Do 4pσ and 4dπ cross in SH¹⁶⁺?

An electron in ℝ³ has H = −½Δ − 16/r_A − 1/r_B in atomic units, with A and B fixed R apart. In ξ = (r_A+r_B)/R and η = (r_B−r_A)/R, the level 4pσ has axial angular momentum m = 0, 2 nodes in ξ and one node in η, and 4dπ has m = 1, one node in ξ and one node in η (the names are those of the united atom). Are their energies E(R) ever equal?

Bounds are rounded outwards (lower ones down, upper ones up). The column "apart by at least" and the percentage come from the printed bounds.

4pσ starts from charge 17's 4p as −289/32 − (289/30)R². 3sσ and 4pσ never cross, so at large R they end at −128/9 (n = 3 on A) and −8 (n = 4 on A), 4pσ with parabolic numbers n₁ = 2, n₂ = 1. There it is about −8 − 1/R + 3/(8R²).
4dπ starts from charge 17's 4d as −289/32 − 0.6881R². 3pπ and 4dπ never cross, so at large R they end at −128/9 (n = 3 on A) and −8 (n = 4 on A), 4dπ with parabolic numbers n₁ = 1, n₂ = 1. There it is about −8 − 1/R.
These series put 4pσ lower at small R and 4dπ lower at large R.

With E = −2p²/R², 2r_Ar_B(H−E) is the sum of X = −∂(ξ²−1)∂ + m²/(ξ²−1) + p²(ξ²−1) − 17Rξ on ξ > 1 and Y = −∂(1−η²)∂ + m²/(1−η²) + p²(1−η²) − 15Rη on |η| < 1. 4pσ pairs X's third eigenvalue α with Y's second β, and 4dπ the second with the second. As α + β grows with p and vanishes at the level, a level is above a trial energy exactly when its α + β > 0 there. On Laguerre and Legendre series, X and Y are diagonal plus a sum of squares. Dropping the squares beyond a cut gives exact floors under α and β, and zeroing the coefficients beyond it gives ceilings.
At R = 0.25 and p = 0.5325, 4pσ has α ≤ −2.767 and β ≤ 2.755, so α + β ≤ −0.012; 4dπ has α ≥ −6.27 and β ≥ 6.29, so α + β ≥ 0.02. So 4pσ < −2(0.5325/0.25)² < 4dπ.
At R = 0.4 and p = 0.848, 4pσ has α ≥ −3.05 and β ≥ 3.08, so α + β ≥ 0.03; 4dπ has α ≤ −6.68 and β ≤ 6.64, so α + β ≤ −0.04. So 4dπ < −2(0.848/0.4)² < 4pσ.
Hence they cross between 0.25 and 0.4. At 0.4, cuts at N Laguerre and L Legendre terms give:
N | L | 4dπ | 4pσ | apart by at least | time
4 | 3 | [−10.2, −8.9] | [−10.1, −8.6] | overlap | 6 ms
5 | 5 | [−9.030, −9.026] | [−8.971, −8.953] | 0.055 | 5 ms
5 | 7 | [−9.0264, −9.0263] | [−8.9541, −8.9540] | 0.0722 | 5 ms

Bisecting [0.25, 0.4], with cuts that enclose each level to 1/30 of their difference before rounding:
R | 4pσ | 4dπ | lower | N, L (each the larger of the two levels')
0.3 | [−9.04619, −9.04618] | [−9.04641, −9.04639] | 4dπ | 7, 7
0.28 | [−9.065, −9.064] | [−9.049, −9.047] | 4pσ | 6, 6
0.29 | [−9.0555, −9.0553] | [−9.0474, −9.0472] | 4pσ | 6, 6
0.295 | [−9.0509, −9.0508] | [−9.0469, −9.0468] | 4pσ | 6, 6
0.298 | [−9.0481, −9.0480] | [−9.0467, −9.0465] | 4pσ | 6, 7
0.299 | [−9.04712, −9.04711] | [−9.04651, −9.04649] | 4pσ | 7, 7
0.2995 | [−9.04665, −9.04664] | [−9.04646, −9.04644] | 4pσ | 7, 7
A crossing lies in [0.2995, 0.3], a range of 0.17%. The product RE falls as R grows, by the virial theorem, so the energy there is between 0.3×(−9.0462)/0.2995 ≥ −9.062 and 0.2995×(−9.0466)/0.3 ≤ −9.031, using long cuts for 4pσ's floor at 0.3 and its ceiling at 0.2995.

There, uncertified, 4pσ has kinetic energy 8.77, ⟨ξ⟩ = 3.27 and ⟨η⟩ = −0.05 in its eigenfunctions of X and Y, and 4dπ has 9.02, 4.17 and −0.04, so the slopes differ by 0.25/0.300 ≈ 0.83.

Since RE falls, on a stretch [x, y] the difference 4pσ − 4dπ is at least (y × 4pσ's floor at y − x × 4dπ's ceiling at x)/y:
on [0.79, 0.8], (0.79×8.84 − 0.8×8.71)/0.8 ≥ 0.0195;
on [0.78, 0.79], (0.78×8.85 − 0.79×8.71)/0.79 ≥ 0.0279;
on [0.77, 0.78], (0.77×8.85 − 0.78×8.72)/0.78 ≥ 0.0165;
on [0.76, 0.77], (0.76×8.86 − 0.77×8.72)/0.77 ≥ 0.0249;
on [0.7501, 0.76], (0.7501×8.86 − 0.76×8.73)/0.76 ≥ 0.0145;
on [0.7403, 0.7501], (0.7403×8.87 − 0.7501×8.73)/0.7501 ≥ 0.0241;
on [0.7306, 0.7403], (0.7306×8.87 − 0.7403×8.74)/0.7403 ≥ 0.0137;
on [0.4, 0.4004], (0.4×9.026 − 0.4004×8.954)/0.4004 ≥ 0.0629.
With 57 more such stretches, not shown, that excludes a crossing from 0.4 to 0.8.